Building a superpotential for an algebraic well in two dimensions, one function at a time

In the continuum in two dimensions, H = −∇² + V(r) (ħ = 1, mass ½), with V(r) = −200/(1 + r⁴). Bound the lowest level E with m = 0 and with |m| = 2 by factorizing H. Errors are relative to the binding energy.

Bounds are rounded outwards (lower ones down, upper ones up). Errors come from the printed numbers, unless stated otherwise.

For m = 0 and any φ(r), let A = d/dr − 1/(2r) + φ. On reduced radial functions H = A†A + L, where L = V + φ′ + φ/r − φ², so E ≥ inf L (Barta), as A†A ≥ 0. If the solution of Au = 0 has a finite norm and energy, it gives the upper bound ⟨L⟩. Maximizing inf L is a convex problem. Of 27 candidate terms, each step adds the one that does best and can be rounded and proved in interval arithmetic, with near ties going to the shorter formula. A few of the others, picked by rank, are compared with it, using unrounded and uncertified optima. The tables give each step's bounds, L at a few radii, and the time to round and prove the lower bound. Errors are measured from the middle of the node count's interval.

1. Alone, r/√(1 + r²) leaves an error of 1.7%. Using r/(1 + r²) instead would make it 1.3 times as large, and using r e^(−r²) instead would make it 1.3 times as large. With φ = 7r/√(1 + r²), L = 14/√(1 + r²) − 49r²/(1 + r²) − 7r²/(1 + r²)^(3/2) − 200/(1 + r⁴) ≥ −190, tightest at r ≈ 0.36. Here u = √r exp(−7√(1 + r²)).
2. Adding r e^(−4r²) removes 81% of the error. That gain would be 91% as large with r/√(0.25 + r²), under 1% with 1/√r and under 1% with a constant. With φ = 11.3r/√(1 + r²) − 4.97r e^(−4r²), L = 22.6/√(1 + r²) − 127.69r²/(1 + r²) − 11.3r²/(1 + r²)^(3/2) − 200/(1 + r⁴) − 9.94e^(−4r²) + 39.76r²e^(−4r²) + 112.322r²e^(−4r²)/√(1 + r²) − 24.7009r²e^(−8r²) ≥ −187.36, tightest at r ≈ 0 and 0.45. Here u = √r exp(−11.3√(1 + r²) − 0.62125e^(−4r²)).
3. Adding r/(0.25 + r²) removes 56% of the error. That gain would be 87% as large with r/√(0.25 + r²), 33% with e^(−r) and under 1% with 1/r. With φ = 9.3r/√(1 + r²) − 12r e^(−4r²) + 2.34r/(0.25 + r²), φ′ = 9.3/(1 + r²)^(3/2) + (96r² − 12)e^(−4r²) − 9.36(1 + 2r)(2r − 1)/(1 + 4r²)² and L ≥ −187.02, tightest at r ≈ 0.20 and 0.52.

A validated node count gives −186.7496 < E < −186.7495.
step | lower | error | upper | error | L(0.03) | L(0.14) | L(0.29) | L(0.47) | L(0.8) | time
1 | −190 | 1.7% | −185.0 | 0.94% | −186.1 | −187.1 | −189.5 | −188.0 | −152.2 | 20 ms
2 | −187.36 | 0.33% | −186.679 | 0.038% | −187.32 | −187.08 | −186.93 | −187.32 | −172.1 | 40 ms
3 | −187.02 | 0.14% | −186.726 | 0.013% | −186.70 | −186.94 | −186.88 | −186.95 | −177.24 | 60 ms

Refitting without one term multiplies the final unrounded error by 5.1 (r/√(1 + r²)), 3.9 (r e^(−4r²)) and 2.4 (r/(0.25 + r²)). At step 3 the dual optimum (uncertified), the lowest-energy distribution that these terms can't rule out, puts probabilities 0.627 and 0.373 at r ≈ 0.201 and 0.505. Its ⟨r⟩ ≈ 0.314 and ⟨V⟩ ≈ −195 compare with the true 0.308 and −195.

For |m| = 2, L = V + φ′ + 5φ/r − φ².

1. Alone, r/(4 + r²) leaves an error of 2.6%. Using r e^(−0.25r²) instead would make it about the same, and using r/√(1 + r²) instead would make it 1.2 times as large. With φ = 42r/(4 + r²), L = 252/(4 + r²) − 200/(1 + r⁴) − 1848r²/(4 + r²)² ≥ −154.9, tightest at r ≈ 0.54. Here u = r^(5/2) (4 + r²)⁻²¹.
2. Adding r e^(−r) removes 43% of the error. That gain would be 89% as large with r/(1 + r²). With φ = 60r/(4 + r²) − 7.1r e^(−r), L = 360/(4 + r²) − 42.6e^(−r) + 7.1r e^(−r) − 200/(1 + r⁴) − 3720r²/(4 + r²)² + 852r²e^(−r)/(4 + r²) − 50.41r²e^(−2r) ≥ −153.2, tightest at r ≈ 0.55 and 2.4. Here u = r^(5/2) (4 + r²)⁻³⁰ exp(−7.1e^(−r) − 7.1r e^(−r)).
3. Adding r/√(1 + r²) removes 23% of the error. That gain would be 14% as large with r e^(−0.25r²). With φ = 102r/(4 + r²) − 5.4r e^(−r) − 12.2r/√(1 + r²), φ′ = −102(2 + r)(r − 2)/(4 + r²)² + 5.4(r − 1)e^(−r) − 12.2/(1 + r²)^(3/2) and L ≥ −152.7, tightest at r ≈ 0 and 0.55.

A validated node count gives −150.987 < E < −150.986.
step | lower | error | upper | error | L(0.2) | L(0.37) | L(0.52) | L(0.68) | L(0.9) | time
1 | −154.9 | 2.6% | −150.54 | 0.30% | −141.8 | −150.2 | −154.8 | −151.2 | −133.1 | 10 ms
2 | −153.2 | 1.5% | −150.85 | 0.090% | −147.8 | −150.5 | −153.1 | −150.9 | −139.3 | 40 ms
3 | −152.7 | 1.1% | u ∉ L² | – | −148.8 | −150.6 | −152.6 | −150.8 | −142.3 | 90 ms

These factorizations alone put the excitation energy between 34.0 and 36.2.